An electron in an orthorhombic nanocrystal with 14 facets

In nm, the crystal is cut out by x ≤ 5, x + z ≤ 8 and x + y + z ≤ 10, with their images under all sign changes. Bound the lowest eigenvalue λ of the continuum −∇² with hard walls, and the confinement energy 38.1λ/m meV for an effective mass of m = 0.13 electron masses.

Bounds are rounded outwards (lower ones down, upper ones up). Gaps, percentages and energies in meV come from the printed bounds.

facet | copies | corners | area | distance from (0, 0, 0) | copies×area/distance
x = 5 | 2 | (5, −2, −3), (5, 2, −3), (5, 5, 0), (5, 2, 3), (5, −2, 3), (5, −5, 0) | 42 | 5 | 84/5
x + z = 8 | 4 | (5, −2, 3), (5, 2, 3), (0, 2, 8), (0, −2, 8) | 20√2 | 4√2 | 20
x + y + z = 10 | 8 | (5, 5, 0), (0, 10, 0), (0, 2, 8), (5, 2, 3) | 55√3/2 | 10√3/3 | 66

The volume is 140 + 640/3 + 2200/3 = 3260/3, and a ball of that volume has a lower level (Faber–Krahn), so λ ≥ 0.2426. A trial state that is constant on scaled copies of the surface gives λ ≤ π²Σ(area/distance)/(3×volume) ≈ π²×102.80/(3×1086.7), at most 0.3113.

The section at height z or −z has the area S = 150 − 20z for 0 ≤ z ≤ 3 and 192 − 40z + 2z² for 3 ≤ z ≤ 8. By Faber–Krahn in the plane it costs at least V = (2.4048255…)²π/S, so the lowest level of −f″ + Vf is a lower bound. With each slab's least V, integrate −f″ + Vf = 0.219f downwards from f(8) = 0:

down to z | largest S | V ≥ | −f′/f
7.5 | 4.500 | 4.03 | 2.60
7 | 10.00 | 1.81 | 1.54
6.5 | 16.50 | 1.10 | 1.13
6 | 24.00 | 0.757 | 0.902
5.5 | 32.50 | 0.559 | 0.742
5 | 42.00 | 0.432 | 0.620
4.5 | 52.50 | 0.346 | 0.523
4 | 64.00 | 0.283 | 0.440
3.5 | 76.50 | 0.237 | 0.368
3 | 90.00 | 0.201 | 0.303
2.5 | 100.0 | 0.181 | 0.247
2 | 110.0 | 0.165 | 0.195
1.5 | 120.0 | 0.151 | 0.147
1 | 130.0 | 0.139 | 0.099
0.5 | 140.0 | 0.129 | 0.051
0 | 150.0 | 0.121 | 0.0018

With no node and f still growing at the middle, λ ≥ 0.219. Among states even under x → −x, y → −y and z → −z, Liu's Crouzeix–Raviart bound (9813 faces) puts the first two levels above 0.251 and 0.641. Given the second, Lehmann–Goerisch turns each Ritz upper bound into a lower one, here with polynomials on 60 tetrahedra:

degree | functions | lower | upper | gap/upper | time
2 | 82 | 0.2616 | 0.2689 | 2.7% | 10 ms
3 | 273 | 0.26446 | 0.26473 | 0.10% | 30 ms
4 | 644 | 0.264560 | 0.264614 | 0.020% | 60 ms
6 | 2166 | 0.2645836 | 0.2645914 | 0.0029% | 0.3 s

With 0.2645836 ≤ λ ≤ 0.2645914, the energy is 77.5433 to 77.5457 meV, of which Faber–Krahn proves 92% and the slices 83%. The lowest level that is odd under x → −x lies in [0.61279, 0.61309], by the same method, so it is 102.04 to 102.14 meV higher. The lowest level that is odd under y → −y lies in [0.482443, 0.482517], by the same method, so it is 63.847 to 63.872 meV higher. The lowest level that is odd under z → −z lies in [0.51876, 0.51894], by the same method, so it is 74.490 to 74.546 meV higher.